A Delsarte–Yudin test of the axes through the tensor product of simplices with 5 and 9 vertices as a ground state of exp(−2r²) on ℝP³¹

N = 45 undirected axes in ℝ³² act as classical particles. Two at an angle θ have the distance r = sin θ. The energy E sums exp(−2r²) over all 990 pairs, and E₀ is its minimum. The candidate is the axes through the tensor products of unit vectors to the vertices of regular simplices of 5 and 9 points.

Bounds are rounded outwards (lower ones down, upper ones up). Unlike other decimals, differences from a bound (also as percentages) use its printed value, and shares of the slack are rounded so that they add up.

Inner products multiply. Changing a factor contributes −1/4 and −1/8 respectively, in 4 and 8 ways. For axes these inner products are squared.

With t = cos²θ, a pair has f(t) = exp(2t − 2). The zonal polynomials of ℝP³¹ are P₁ = (32t − 1)/31, P₂ = (408t² − 68t + 1)/341, P₃ = (3648t³ − 1368t² + 108t − 1)/2387, P₄ = (26752t⁴ − 17024t³ + 3040t² − 152t + 1)/12617, P₅ = (518144t⁵ − 485760t⁴ + 147840t³ − 16800t² + 600t − 3)/164021, … Decimals are calculated from unrounded values, and then rounded.
t | partners n | f | P₁ | P₂ | P₃ | P₄ | P₅
1/1024 | 32 | 0.13559987 | −1/32 | 359/131072 | −0.00037530 | 6.7722×10⁻⁵ | −1.4815×10⁻⁵
1/64 | 8 | 0.13963129 | −1/62 | 19/174592 | 215/1396736 | −5.5176×10⁻⁵ | 1.7125×10⁻⁵
1/16 | 4 | 0.15335497 | 1/31 | −53/10912 | 83/152768 | −191/6459904 | −499/41989376
So E/N = ½ Σ n f = 3.034833. The candidate's structure factors S_k = 1 + Σ n P_k are S₁ = 0, S₂ = 1.0691, S₃ = 0.99140, S₄ = 1.0016, S₅ = 0.99962, so it's a 1-design. Any configuration's S_k are sums of squares, and for h = Σ c_k P_k,
2E/N = 45c₀ − h(1) + Σ n (f − h) + Σ_(k≥1) c_k S_k.
A bound needs h ≤ f and c₁, c₂, … ≥ 0.

Interpolating f at its own 1/1024, 1/1024, 1/64, 1/64, 1/16, 1/16 gives Newton coefficients 0.13559987, 0.27119974, 0.27386768, 0.18347169, 0.093760464, 0.038051139, and h = 0.14461614 + 0.31241033 P₁ + 0.29354863 P₂ + 0.16334821 P₃ + 0.059326969 P₄ + 0.012045273 P₅. It proves E₀/N ≥ 2.7612, and misses the candidate by (c₂S₂ + c₃S₃ + c₄S₄ + c₅S₅)/2 ≈ 0.274.

With S₁ = 0 the 44 partners have the mean t = 13/1408, so Jensen's inequality suggests a tangent nearby. At t = 1/100, f = 0.13806924 and f′ = 0.27613847, so the tangent is h = 0.14393718 + 0.26750915 P₁. The slack f − h = (t − 1/100)² f⁽²⁾(ξ)/2 is nonnegative, like every derivative of f. Hence E₀/N ≥ (45c₀ − h(1))/2 ≈ (45 × 0.14393718 − 0.41144633)/2, and
3.03286 ≤ E₀/N ≤ 3.03484.

These bounds differ by 0.00198, which is 1.3% of the 0.147 saved over random positions. Of the slack, 18.1% comes from t = 1/1024, 1.8% from t = 1/64 and 80.1% from t = 1/16. The candidate is not a ground state: numerical descent reaches a verified E/N ≤ 3.03295, which is below the candidate's E/N by 0.00188, or 95% of the gap. So 3.03286 ≤ E₀/N ≤ 3.03295.